BH₃⁷⁺ as a butterfly: a two-sided bound from Temple's inequality, with the next level bounded by Sturmians

An electron moves around these fixed nuclei, with positions (x, y, z) in bohr:
  1: charge 5 at (0, 0.006, −0.003)
  2: charge 1 at (0, −0.354, −0.003)
  3: charge 1 at (0.27, −0.174, 0.159)
  4: charge 1 at (−0.27, −0.174, 0.159)
E is the ground-state energy. In atomic units, without the constant repulsion between the nuclei, H = −∇²/2 + V, where V is the sum over the nuclei of −(charge)/(distance from the nucleus). Write Δ for ∇².
A variational calculation with many Gaussians gives E ≈ −20.562 (computed). It guides the search, but the proof does not rely on it. The task is to bound E from both sides, without a basis set. Proved bounds are rounded outwards at each step, and the window comes from the printed bounds.

Let E₁ be the next level among states that are even in x, as the lowest one is. On these states (H − E)(H − E₁) ≥ 0, as no level lies between. For a trial state with mean ⟨H⟩ < E₁ and variance σ² = ⟨H²⟩ − ⟨H⟩², that gives
  ⟨H⟩ − σ²/(E₁ − ⟨H⟩) ≤ E ≤ ⟨H⟩ (Temple's inequality).
E₁ may be replaced by a proved lower bound that is still above ⟨H⟩, but not by a variational estimate, which is too high. So first bound E₁ from below.

Let T = (k² − ∇²)/2. By the Birman–Schwinger principle, H has as many levels below −k²/2 as −kT⁻¹V has eigenvalues above k. For one nucleus of charge Z, that operator's eigenvalues are Z/n, and its eigenfunctions are the Sturmians of shell n, which are hydrogen-like orbitals that all have the exponent k. Keep the shells n ≤ N on each nucleus, and raise its other eigenvalues to Z/(N + 1). In the inner product ⟨f|T|g⟩, that gives
  −kT⁻¹V ≤ C + F,
where the number C is the sum of Z/(N + 1) over the nuclei, and F is the sum of Z(1/n − 1/(N + 1)) times the projection on each shell that is kept. F has finite rank, so its eigenvalues are those of a small matrix of the Sturmians' overlaps. These are polynomials times exponentials, such as (1 + kR) exp(−kR) for two 1s Sturmians a distance R apart. If C plus F's second largest eigenvalue on these states is at most k, then E₁ ≥ −k²/2. Each step tries one more shell on each group of nuclei, up to N = 3, and keeps the best if it gains enough. Here are the smallest such k, rounded up, as shells are added, where N is listed for the groups of nuclei {1}, {2} and {3, 4}:
  N | size of the matrix | C | k | F's two largest eigenvalues | −k²/2, rounded down
  1, 1, 1 | 3 | 4.000 | 4.46 | 2.996, 0.460 | −10.0
  2, 1, 1 | 6 | 3.167 | 4.4 | 3.837, 1.225 | −9.7
  1, 2, 1 | 6 | 3.833 | 4.4 | 3.145, 0.559 | −9.7
  1, 1, 2 | 7 | 3.667 | 4.28 | 3.306, 0.609 | −9.2 (kept)
One more step, not shown, raises the bound by less than 5% of its distance from the computed E, so it is not kept. At k = 4.28, the condition was verified in interval arithmetic, which proves E₁ ≥ −9.2.

Terms that are alike share a coefficient, and are written as sums:
  Σ is over all the nuclei
  Σ_A is over nucleus 1
  Σ_B is over nucleus 2
  Σ_C is over nuclei 3 and 4
  Σ_K is over the pair (1, 2), 0.36 apart
  Σ_L is over the pairs (1, 3) and (1, 4), 0.36 apart
  Σ_M is over the pairs (2, 3) and (2, 4), 0.36 apart
Inside a sum, a is the electron's distance from the first nucleus and b from the second. So |∇a| = 1 and Δa = 2/a, and c = ∇a·∇b is the cosine of the angle between the directions to the two nuclei. Also r² = x² + y² + z².

Now take ψ = P, with P a combination of Slater-like functions, so that Hψ = VP − ΔP/2. The variance is the mean square of Hψ/ψ − ⟨H⟩, the deviation of the local energy. The tables of regions show where that is large, but do not steer the search. Each round scans a fixed list of functions, with exponents and constants sized from the variational calculation, skipping any that are nearly combinations of those in use. Of the candidates that do not raise ⟨H⟩ too far, it keeps the one that gives the least σ². The others shown are sampled afterwards, favouring a low σ² or ⟨H⟩ but leaving out near-ties with the one kept. These rounds are only computed, and the last state is then treated rigorously.

Using the computed E, draw an exponent at random near 0.9√(−2E), and round it. Start with equal orbitals on all the nuclei, P = Σ(exp(−6.2a)).
Then ⟨H⟩ ≈ −16.5 and σ² ≈ 330. Temple's correction is about 330/7.3 ≈ 45.

Round 1. The variance comes from these regions:
  region | probability | share of σ² | mean deviation there
  within 0.1 of nucleus 1 | 3% | 3% | −18
  within 0.1 of nucleus 2 | 3% | 26% | 36
  within 0.1 of nucleus 3 or 4 | 5% | 56% | 41
  in between | 86% | 15% | −3
  over 0.5 from every nucleus | 3% | under 0.5% | −4.1
Some of the candidates have these Laplacians:
  f = Σ_C(a exp(−20a)), Δf = Σ_C((2/a − 80 + 400a) exp(−20a)).
  f = Σ_M(exp(−6.2a)/(0.3 + b)), Δf = Σ_M((−12.4/(a(0.3 + b)) + 38.44/(0.3 + b) − 2/(b(0.3 + b)²) + 12.4c/(0.3 + b)² + 2/(0.3 + b)³) exp(−6.2a)).
  f = Σ_K(exp(−4.96a − 1.24b)), Δf = Σ_K((−9.92/a − 2.48/b + 1.5376(17 + 8c)) exp(−4.96a − 1.24b)).
  f = Σ_L(exp(−4.96a − 1.24b)), Δf = Σ_L((−9.92/a − 2.48/b + 1.5376(17 + 8c)) exp(−4.96a − 1.24b)).
  f = Σ_L(exp(−6.2a − 3.1b)), Δf = Σ_L((−12.4/a − 6.2/b + 9.61(5 + 4c)) exp(−6.2a − 3.1b)).
  f = Σ_L((b − a) exp(−6.2b)), Δf = Σ_L((−2/a + 2/b − 12.4(b − a)/b + 12.4(c − 1) + 38.44(b − a)) exp(−6.2b)).
With the coefficients that minimize σ² for each of the 90 candidates, the results include:
  function | its coefficient | ⟨H⟩ | σ²
  Σ_C(a exp(−20a)) | 3.6 | −16.21 | 305
  Σ_M(exp(−6.2a)/(0.3 + b)) | −0.15 | −16.91 | 309
  Σ_K(exp(−4.96a − 1.24b)) | 42 | −20.39 | 7.90
  Σ_L(exp(−4.96a − 1.24b)) | 28 | −20.50 | 2.85
  Σ_L(exp(−6.2a − 3.1b)) | 12 | −19.10 | 118
  Σ_L((b − a) exp(−6.2b)) | 1.8 | −18.44 | 146
Keep Σ_L(exp(−4.96a − 1.24b)). Rounded, P = Σ(exp(−6.2a)) + 30 Σ_L(exp(−4.96a − 1.24b)).
Then ⟨H⟩ ≈ −20.50 and σ² ≈ 2.9. Temple's correction is about 2.9/11 ≈ 0.26.

Round 2. The variance comes from these regions:
  region | probability | share of σ² | mean deviation there
  within 0.1 of nucleus 1 | 9% | 13% | 0.8
  within 0.1 of nucleus 2 | 1% | 11% | −6
  within 0.1 of nucleus 3 or 4 | 1% | 15% | 4
  in between | 86% | 61% | −0.1
  over 0.5 from every nucleus | 3% | under 0.5% | −0.40
Some of the candidates have these Laplacians:
  f = Σ_L(ab exp(−5a − 5b)), Δf = Σ_L((2a/b + 2b/a − 10a(2 + c) − 10b(2 + c) + 2c + 50ab(1 + c)) exp(−5a − 5b)).
  f = Σ_K((a² − b²) exp(−20a)), Δf = Σ_K((−120a + 40b²/a + 400a² − 400b² + 80bc) exp(−20a)).
  f = Σ_L(exp(−3.1a − 6.2b)), Δf = Σ_L((−6.2/a − 12.4/b + 9.61(5 + 4c)) exp(−3.1a − 6.2b)).
  f = y exp(−6.2√(0.05 + r²))/(0.05 + r²), Δf = (−31y/((0.05 + r²)√(0.05 + r²)) − 10y/(0.05 + r²)² + 38.44r²y/(0.05 + r²)² + 31r²y/((0.05 + r²)²√(0.05 + r²)) + 8r²y/(0.05 + r²)³) exp(−6.2√(0.05 + r²)).
  f = Σ_K(exp(−3.1a − 3.1b)), Δf = Σ_K((−6.2/a − 6.2/b + 19.22(1 + c)) exp(−3.1a − 3.1b)).
With the coefficients that minimize σ² for each of the 89 candidates, the results include:
  function | its coefficient | ⟨H⟩ | σ²
  Σ_L(ab exp(−5a − 5b)) | 31 | −20.514 | 2.44
  Σ_K((a² − b²) exp(−20a)) | −1.2 | −20.504 | 2.81
  Σ_L(exp(−3.1a − 6.2b)) | −2.5 | −20.537 | 1.37
  y exp(−6.2√(0.05 + r²))/(0.05 + r²) | 0.61 | −20.500 | 2.76
  Σ_K(exp(−3.1a − 3.1b)) | 9.4 | −20.534 | 1.75
Keep Σ_L(exp(−3.1a − 6.2b)). Rounded, P = Σ(exp(−6.2a)) + 14 Σ_L(exp(−4.96a − 1.24b)) − 2.5 Σ_L(exp(−3.1a − 6.2b)).
Then ⟨H⟩ ≈ −20.54 and σ² ≈ 1.4. Temple's correction is about 1.4/11 ≈ 0.13.

Round 3. The variance comes from these regions:
  region | probability | share of σ² | mean deviation there
  within 0.1 of nucleus 1 | 9% | 22% | 1.1
  within 0.1 of nucleus 2 | 1% | 12% | within ±0.05
  within 0.1 of nucleus 3 or 4 | 1% | 3% | −0.4
  in between | 86% | 63% | −0.1
  over 0.5 from every nucleus | 3% | under 0.5% | −0.10
Some of the candidates have these Laplacians:
  f = Σ_L((a − b) exp(−6.2a)), Δf = Σ_L((2/a − 12.4(a − b)/a − 2/b + 12.4(c − 1) + 38.44(a − b)) exp(−6.2a)).
  f = y² exp(−10√(0.05 + r²)), Δf = (2 + 100r²y²/(0.05 + r²) + 10r²y²/((0.05 + r²)√(0.05 + r²)) − 70y²/√(0.05 + r²)) exp(−10√(0.05 + r²)).
  f = r² exp(−6.2√(0.05 + r²)), Δf = (6 + 38.44r⁴/(0.05 + r²) + 6.2r⁴/((0.05 + r²)√(0.05 + r²)) − 43.4r²/√(0.05 + r²)) exp(−6.2√(0.05 + r²)).
  f = Σ_K(ab exp(−10a − 10b)), Δf = Σ_K((2a/b + 2b/a − 20a(2 + c) − 20b(2 + c) + 2c + 200ab(1 + c)) exp(−10a − 10b)).
With the coefficients that minimize σ² for each of the 88 candidates, the results include:
  function | its coefficient | ⟨H⟩ | σ²
  Σ_L((a − b) exp(−6.2a)) | no gain (meaning under about 1%)
  y² exp(−10√(0.05 + r²)) | 110 | −20.543 | 0.995
  r² exp(−6.2√(0.05 + r²)) | 7.0 | −20.537 | 1.28
  Σ_K(ab exp(−10a − 10b)) | 180 | −20.543 | 1.15
Keep y² exp(−10√(0.05 + r²)). Rounded, P = Σ(exp(−6.2a)) + 15 Σ_L(exp(−4.96a − 1.24b)) − 2.4 Σ_L(exp(−3.1a − 6.2b)) + 100y² exp(−10√(0.05 + r²)).
Then ⟨H⟩ ≈ −20.543 and σ² ≈ 1.0. Temple's correction is about 1.0/11 ≈ 0.091.

Round 4. The variance comes from these regions:
  region | probability | share of σ² | mean deviation there
  within 0.1 of nucleus 1 | 9% | 23% | 0.5
  within 0.1 of nucleus 2 | 1% | 9% | 0.1
  within 0.1 of nucleus 3 or 4 | 1% | 2% | −0.1
  in between | 86% | 65% | within ±0.05
  over 0.5 from every nucleus | 3% | 1% | −0.03
Some of the candidates have these Laplacians:
  f = Σ_K(exp(−6.2b)/(1 + a)), Δf = Σ_K((−12.4/(b(1 + a)) + 38.44/(1 + a) − 2/(a(1 + a)²) + 12.4c/(1 + a)² + 2/(1 + a)³) exp(−6.2b)).
  f = z exp(−10√(0.2 + r²)), Δf = (100r²z/(0.2 + r²) + 10r²z/((0.2 + r²)√(0.2 + r²)) − 50z/√(0.2 + r²)) exp(−10√(0.2 + r²)).
  f = Σ_K(exp(−6.2a)/(0.3 + b)), Δf = Σ_K((−12.4/(a(0.3 + b)) + 38.44/(0.3 + b) − 2/(b(0.3 + b)²) + 12.4c/(0.3 + b)² + 2/(0.3 + b)³) exp(−6.2a)).
With the coefficients that minimize σ² for each of the 87 candidates, the results include:
  function | its coefficient | ⟨H⟩ | σ²
  Σ_L(exp(−6.2a − 3.1b)) | −1.9 | −20.545 | 0.817
  Σ_K(exp(−6.2b)/(1 + a)) | −0.20 | −20.542 | 0.981
  z exp(−10√(0.2 + r²)) | −150 | −20.551 | 0.796
  Σ_K(exp(−6.2a)/(0.3 + b)) | no gain
Keep z exp(−10√(0.2 + r²)). Rounded, P = Σ(exp(−6.2a)) + 16 Σ_L(exp(−4.96a − 1.24b)) − 2.4 Σ_L(exp(−3.1a − 6.2b)) + 100y² exp(−10√(0.05 + r²)) − 150z exp(−10√(0.2 + r²)).
Then ⟨H⟩ ≈ −20.551 and σ² ≈ 0.80. Temple's correction is about 0.80/11 ≈ 0.073.

Round 5. The variance comes from these regions:
  region | probability | share of σ² | mean deviation there
  within 0.1 of nucleus 1 | 9% | 30% | 0.5
  within 0.1 of nucleus 2 | 1% | 9% | −0.5
  within 0.1 of nucleus 3 or 4 | 1% | 2% | −0.3
  in between | 86% | 58% | within ±0.05
  over 0.5 from every nucleus | 3% | 1% | 0.02
Some of the candidates have these Laplacians:
  f = Σ_M(exp(−10a − 10b)), Δf = Σ_M((−20/a − 20/b + 200 + 200c) exp(−10a − 10b)).
  f = Σ_M(exp(−3.1a − 3.1b)), Δf = Σ_M((−6.2/a − 6.2/b + 19.22(1 + c)) exp(−3.1a − 3.1b)).
  f = Σ_A(exp(−6.2a)), Δf = Σ_A((38.44 − 12.4/a) exp(−6.2a)).
With the coefficients that minimize σ² for each of the 86 candidates, the results include:
  function | its coefficient | ⟨H⟩ | σ²
  Σ_L(exp(−6.2a − 3.1b)) | −1.7 | −20.552 | 0.667
  Σ_M(exp(−10a − 10b)) | no gain
  Σ_M(exp(−3.1a − 3.1b)) | 1.3 | −20.557 | 0.641
  Σ_A(exp(−6.2a)) | no gain
  Σ_K(exp(−4.96a − 1.24b)) | 3.0 | −20.554 | 0.744
  Σ_L(ab exp(−5a − 5b)) | 7.9 | −20.553 | 0.738
Keep Σ_M(exp(−3.1a − 3.1b)). Rounded, P = Σ(exp(−6.2a)) + 23 Σ_L(exp(−4.96a − 1.24b)) − 3 Σ_L(exp(−3.1a − 6.2b)) + 100y² exp(−10√(0.05 + r²)) − 200z exp(−10√(0.2 + r²)) + 1.3 Σ_M(exp(−3.1a − 3.1b)).
Then ⟨H⟩ ≈ −20.556 and σ² ≈ 0.65. Temple's correction is about 0.65/11 ≈ 0.059.

Round 6. The variance comes from these regions:
  region | probability | share of σ² | mean deviation there
  within 0.1 of nucleus 1 | 9% | 38% | 0.1
  within 0.1 of nucleus 2 | 1% | 8% | 0.1
  within 0.1 of nucleus 3 or 4 | 1% | 1% | −0.3
  in between | 86% | 53% | within ±0.05
  over 0.5 from every nucleus | 3% | under 0.5% | −0.02
Some of the candidates have these Laplacians:
  f = Σ_A(a² exp(−10a)), Δf = Σ_A((6 − 60a + 100a²) exp(−10a)).
  f = Σ_M((a² − b²) exp(−10a)), Δf = Σ_M((−60a + 20b²/a + 100a² − 100b² + 40bc) exp(−10a)).
  f = Σ_K((a − b)² exp(−3.1a − 3.1b)), Δf = Σ_K((4(a − b)/a − 6.2(a − b)²/a − 4(a − b)/b − 6.2(a − b)²/b + 4(1 − c) + 19.22(1 + c)(a − b)²) exp(−3.1a − 3.1b)).
  f = Σ_K((b² − a²) exp(−10b)), Δf = Σ_K((20a²/b − 60b − 100a² + 40ac + 100b²) exp(−10b)).
  f = Σ_L(a exp(−6.2b)), Δf = Σ_L((2/a − 12.4a/b + 38.44a − 12.4c) exp(−6.2b)).
With the coefficients that minimize σ² for each of the 85 candidates, the results include:
  function | its coefficient | ⟨H⟩ | σ²
  Σ_A(a² exp(−10a)) | no gain
  Σ_M((a² − b²) exp(−10a)) | 1.2 | −20.557 | 0.522
  Σ_K((a − b)² exp(−3.1a − 3.1b)) | −4.6 | −20.557 | 0.599
  Σ_K((b² − a²) exp(−10b)) | 2.6 | −20.557 | 0.488
  Σ_L(a exp(−6.2b)) | 0.58 | −20.557 | 0.622
  Σ_M(exp(−6.2a)/(0.3 + b)) | −0.17 | −20.556 | 0.569
Keep Σ_K((b² − a²) exp(−10b)). Rounded, P = Σ(exp(−6.2a)) + 15 Σ_L(exp(−4.96a − 1.24b)) − 3 Σ_L(exp(−3.1a − 6.2b)) + 50y² exp(−10√(0.05 + r²)) − 140z exp(−10√(0.2 + r²)) + 0.9 Σ_M(exp(−3.1a − 3.1b)) + 2.6 Σ_K((b² − a²) exp(−10b)).
Then ⟨H⟩ ≈ −20.557 and σ² ≈ 0.49. Temple's correction is about 0.49/11 ≈ 0.045.

Round 7. The variance comes from these regions:
  region | probability | share of σ² | mean deviation there
  within 0.1 of nucleus 1 | 9% | 39% | 0.1
  within 0.1 of nucleus 2 | 1% | 1% | within ±0.05
  within 0.1 of nucleus 3 or 4 | 1% | 8% | −0.5
  in between | 86% | 52% | within ±0.05
  over 0.5 from every nucleus | 3% | under 0.5% | 0.07
Some of the candidates have these Laplacians:
  f = Σ_L((b² − a²) exp(−10b)), Δf = Σ_L((20a²/b − 60b − 100a² + 40ac + 100b²) exp(−10b)).
  f = Σ_B(a exp(−6.2a)), Δf = Σ_B((2/a − 24.8 + 38.44a) exp(−6.2a)).
With the coefficients that minimize σ² for each of the 84 candidates, the results include:
  function | its coefficient | ⟨H⟩ | σ²
  Σ_K(exp(−3.1a − 3.1b)) | no gain
  Σ_M(exp(−10a − 10b)) | no gain
  Σ_L((b² − a²) exp(−10b)) | 1.4 | −20.557 | 0.409
  Σ_B(a exp(−6.2a)) | no gain
  Σ_L(a exp(−6.2b)) | −0.65 | −20.559 | 0.424
Keep Σ_L((b² − a²) exp(−10b)). Rounded, P = Σ(exp(−6.2a)) + 9 Σ_L(exp(−4.96a − 1.24b)) − 2 Σ_L(exp(−3.1a − 6.2b)) + 30y² exp(−10√(0.05 + r²)) − 90z exp(−10√(0.2 + r²)) + 0.2 Σ_M(exp(−3.1a − 3.1b)) + 3 Σ_K((b² − a²) exp(−10b)) + 1.4 Σ_L((b² − a²) exp(−10b)).
Then ⟨H⟩ ≈ −20.557 and σ² ≈ 0.42. Temple's correction is about 0.42/11 ≈ 0.038.
One more round still finds a gain, but only seven rounds were planned, so stop here.

For the last state kept, integration with interval arithmetic on boxes, with separate bounds at the nuclei and far away, gives −20.5602 ≤ ⟨H⟩ ≤ −20.5537 and σ² ≤ 0.421. Temple's correction is at most 0.421/11.3 ≤ 0.0373, which proves −20.5975 ≤ E ≤ −20.5537, a window of 0.044.